Enclosing the natural occupation numbers of H₂CBe

H₂CBe is planar (yz), with C–Be in that order along the twofold axis z. It has C–H = 1.10 Å, C–Be = 1.54 Å and ∠HCBe = 123°. Ĥ is the Coulomb Hamiltonian of 8 electrons (4 more are frozen) in 8 orbitals: 3a₁² 1b₂² 4a₁² 1b₁² of Hartree–Fock (RHF) in cc-pVDZ, and the lowest 4 of the 6 virtual combinations closest to the ANO-RCC-MB space. Its rounded integrals define a finite-basis problem, not the continuum one. Energies are in mEh, with totals counted from E(RHF) = −53.503 Eh. The Fock levels are 3a₁ −827 (54% on C), 1b₂ −507 (54% on C), 4a₁ −441 (61% on C), 1b₁ −249 (57% on C), 5a₁ −9 (96% on Be), 2b₂ 126 (95% on Be), 2b₁ 240 (57% on Be) and 6a₁ 523 (44% on C). Percentages are uncertified weights of orbitals on sets of like atoms and, below, of vectors in excitations i → a of the RHF determinant (only the largest are listed).

ψ is the lowest of 492 ¹A₁ states (in C₂v), and n₁ ≥ … ≥ n₈ are the eigenvalues of its spin-summed one-electron density matrix. Given sharp floors L under its energy and β under the next level, bound them from the energies E and occupations of trial states φ: configuration interaction truncated by excitation rank. Bounds are rounded outwards. Widths are taken from the printed bounds; other table entries, intermediate steps and diagnostics use unrounded values.

As an exception, sums of occupations come from their rounded bounds. The margin (±) from Weyl's inequality is rounded up.

The second ¹A₁ level (78% 4a₁ → 5a₁), rounded down, is β = 92. A verified Cholesky factorization of Ĥ − β plus a rank-one term proves that only ψ lies below it (this step needs the whole matrix, and is not timed below). A converged Temple bound gives L ≈ −53.771. By Eckart, the angle between φ and ψ has sin²θ ≤ (E − L)/(β − L). Half of any orbital's occupation is a probability, sin²α, and no measurement separates two states by more than their angle, so α moves by at most θ. By min–max this holds for each n_k.

CISD lies 2.6826 above L, so θ ≤ arcsin √(2.6826/145.771) ≈ 0.1361. Its n₅ = 0.0807 has α = 0.2023, so ψ's lies between 2 sin²(0.2023 − θ) and 2 sin²(0.2023 + θ), in [0.008, 0.221]. Its n₄ = 1.9135 has α = 1.3613, so ψ's lies between 2 sin²(1.3613 − θ) and 2 sin²(1.3613 + θ), in [1.770, 1.990]. Weyl's inequality with the trace distance gives only n₅ = 0.0807 ± 0.272, which does not even prove it positive. The last column divides by the uncertified true n₅ = 0.0876.
φ | dimension | ms to find φ | E − L | θ ≤ | true θ (uncertified) | n₄ of φ | of ψ | n₅ of φ | of ψ | width/n₅
RHF | 1 | <0.1 | 53.8 | 0.653 | 0.30 | 2 | [1.262, 2] | 0 | [0, 0.738] | 8.4
CISD | 51 | 0.7 | 2.68 | 0.137 | 0.048 | 1.9135 | [1.770, 1.990] | 0.0807 | [0.008, 0.221] | 2.4
CISDT | 159 | 2 | 1.49 | 0.102 | 0.033 | 1.9108 | [1.809, 1.976] | 0.0825 | [0.021, 0.182] | 1.8
CISDTQ | 333 | 10 | 0.0677 | 0.0216 | 0.0057 | 1.9054 | [1.886, 1.923] | 0.0873 | [0.070, 0.106] | 0.41
CISDTQ5 | 441 | 18 | 0.00133 | 0.00303 | 0.00065 | 1.9052 | [1.9025, 1.9078] | 0.0876 | [0.0851, 0.0901] | 0.057
CISDTQ56 | 485 | 24 | 9.12×10⁻⁵ | 0.000791 | 0.00015 | 1.9052 | [1.9045, 1.9059] | 0.0876 | [0.0869, 0.0883] | 0.016

With CISDTQ56's θ ≤ 0.000791:
occupation | φ's natural orbital | in φ | α | in ψ
n₁ | 91% 3a₁ | 1.99430 | 1.51738 | [1.99412, 1.99447]
n₂ | 100% 1b₂ | 1.99396 | 1.51581 | [1.99378, 1.99414]
n₃ | 91% 4a₁ | 1.95549 | 1.42106 | [1.95502, 1.95596]
n₄ | 100% 1b₁ | 1.90518 | 1.35130 | [1.9045, 1.9059]
n₅ | 100% 2b₁ | 0.08757 | 0.21080 | [0.0869, 0.0883]
n₆ | 79% 5a₁ | 0.04858 | 0.15649 | [0.04809, 0.04907]
n₇ | 100% 2b₂ | 0.00875 | 0.06618 | [0.00853, 0.00896]
n₈ | 79% 6a₁ | 0.00618 | 0.05562 | [0.00600, 0.00636]

The weak occupations, from n₅ on, add up to [0.1495, 0.1527], while 8 less the others gives [0.1495, 0.1526]. Between 0.02 and 1.98, a common rule for choosing active orbitals, lie n₃ to n₆, and provably no others. Lowering L by 0.1 would widen n₅ to [0.067, 0.111], by 1 to [0.032, 0.168] and by 10 to [0, 0.406].

Varying C–Be, with new orbitals, CISDTQ56 gives:
C–Be | E − L | β − L | θ ≤ | n₄ of φ | of ψ | n₅ of φ | of ψ
1.30 Å | 9.48×10⁻⁵ | 155 | 0.000783 | 1.9371 (1b₁) | [1.9365, 1.9377] | 0.0585 (2b₁) | [0.0579, 0.0591]
1.54 Å | 9.12×10⁻⁵ | 146 | 0.000791 | 1.9052 (1b₁) | [1.9045, 1.9059] | 0.0876 (2b₁) | [0.0869, 0.0883]
1.80 Å | 6.29×10⁻⁵ | 108 | 0.000763 | 1.8542 (1b₁) | [1.8533, 1.8550] | 0.1277 (2b₁) | [0.1269, 0.1285]
2.10 Å | 3.14×10⁻⁵ | 48 | 0.000811 | 1.7339 (1b₁) | [1.7328, 1.7351] | 0.2224 (5a₁) | [0.2213, 0.2235]

So n₅ rises at each step from 1.30 Å to 2.10 Å.